Periodic minorants for the fluxonium potential 4φ² + 6 cos φ + 0.6 cos 2φ

A Josephson junction shunted by an inductor, at half a flux quantum, has H = 4n² + V in units of its charging energy, with V = 4φ² + 6 cos φ + 0.6 cos 2φ. Here n = −i d/dφ, and φ runs over the whole line. Bound the two lowest levels, E₀ and E₁.

Bounds, including those on π² and E₁ − E₀, are rounded outwards (lower ones down, upper ones up). Gaps come from the printed numbers.

Replacing the cosines by −6.6 leaves an oscillator of frequency 8, so E₀ ≥ −2.60 and E₁ ≥ 5.40. To do better, take a whole number M, put z = cos(φ/M), and keep the first J of the positive terms in φ² = M²[2(1 − z) + (1/3)(1 − z)² + (4/45)(1 − z)³ + …], for |φ| ≤ πM. Neumann cuts at ±πM only lower the levels, so in each parity the lesser of the inner level and the least V outside is a lower bound. With M = 1, V > 32.6 outside, as π² > 9.8, and J = 1 gives V ≥ 1.2z² − 2z + 7.4 inside. The inner problem's lowest even and odd states ψ have the sign of a factor G, so μₜ = ∫zᵗGψ dφ are moments of a positive measure (Handy and Bessis). Write (H − E)Gh(z) = GR, with primes for d/dz. Then ∫GRψ dφ = 0 is their recursion.
For E₀, with G = 1 and μ₀ = 1:
  R = (4z² − 4)h″ + 4zh′ + (1.2z² − 2z + 7.4 − E)h
  1.2μₜ₊₂ − 2μₜ₊₁ + [0.2(20t² + 37) − E]μₜ − 4t(t − 1)μₜ₋₂ = 0
  μ₂ = (−37 + 5E + 10μ₁)/6
  μ₃ = (−185 + 25E − 121μ₁ + 15Eμ₁)/18
  μ₄ = (11857 − 2060E + 75E² − 4720μ₁ + 300Eμ₁)/108
At E = 7.4,
  h = −z² + 50z + 118
  h′ = −2z + 50
  h″ = −2
  R = −1.2z⁴ + 62z³ + 25.6z² − 36z + 8
R is positive for −1 < z < 1, with minimum 1.1 at z ≈ 0.324. As h > 0 too, the local energy E + R/h exceeds E, and E₀ > 7.4 (Barta).
For E₁, with G = sin(φ/2) and μ₀ = 1:
  R = (4z² − 4)h″ + (8z + 4)h′ + (1.2z² − 2z + 8.4 − E)h
  1.2μₜ₊₂ − 2μₜ₊₁ + [0.4(10t² + 10t + 21) − E]μₜ + 4tμₜ₋₁ − 4t(t − 1)μₜ₋₂ = 0
  μ₂ = (−42 + 5E + 10μ₁)/6
  μ₃ = (−270 + 25E − 196μ₁ + 15Eμ₁)/18
  μ₄ = (18432 − 2810E + 75E² − 7540μ₁ + 300Eμ₁)/108
At E = 9.67,
  h = −z² + 200z + 624
  h′ = −2z + 200
  h″ = −2
  R = −1.2z⁴ + 242z³ + 326.07z² + 90z + 15.52
R is positive for −1 < z < 1. Also h > 0, so E₁ > 9.67.

The table has the best bounds found for other M and J too, each with an exactly checked h. Diagonalization guides the choice of M, E and the highest moment, and the times leave out the lower orders run first. The gap is from E₀'s lower bound to its best upper bound, which is given below, relative to E₁ − E₀ ≈ 5.06.

M | J | highest moment in either parity | E₀ ≥ | E₁ ≥ | gap | seconds
1 | 1 | 8 | 7.57 | 9.7 | 0.20 | 0.2
1 | 2 | 8 | 8.27 | 12.0 | 0.059 | 0.2
2 | 1 | 12 | 8.41 | 13.06 | 0.031 | 0.2
2 | 3 | 16 | 8.5639 | 13.617 | 4.7×10⁻⁴ | 0.3
3 | 4 | 24 | 8.566248 | 13.63085 | 4.8×10⁻⁶ | 0.7
4 | 8 | 32 | 8.5662721807 | 13.631006415 | 1.1×10⁻⁹ | 2

For M = 2 and J = 3 the potential is (216z⁴ − 64z³ + 756z² − 2112z + 1501)/45. Moments up to z⁴, z⁸, z¹² and z¹⁶ give E₀ ≥ 6.5, 8.35, 8.5629 and 8.5639.

From above, a Gaussian of variance v, and φ times it, have the energies
  1/v + 4v + 6 exp(−0.5v) + 0.6 exp(−2v)
  3/v + 12v + 6(1 − v) exp(−0.5v) + 0.6(1 − 4v) exp(−2v)

oscillator states of each parity | v | E₀ ≤ | E₁ ≤
1 | 0.8 | 8.594 | 13.89
4 | 0.5 | 8.5662798 | 13.631025
12 | 0.5 | 8.5662721862 | 13.631006428
45 | 0.2 | 8.5662721867 | 13.631006428

So the best bounds put the transition energy E₁ − E₀ in [5.0647342288, 5.0647342473].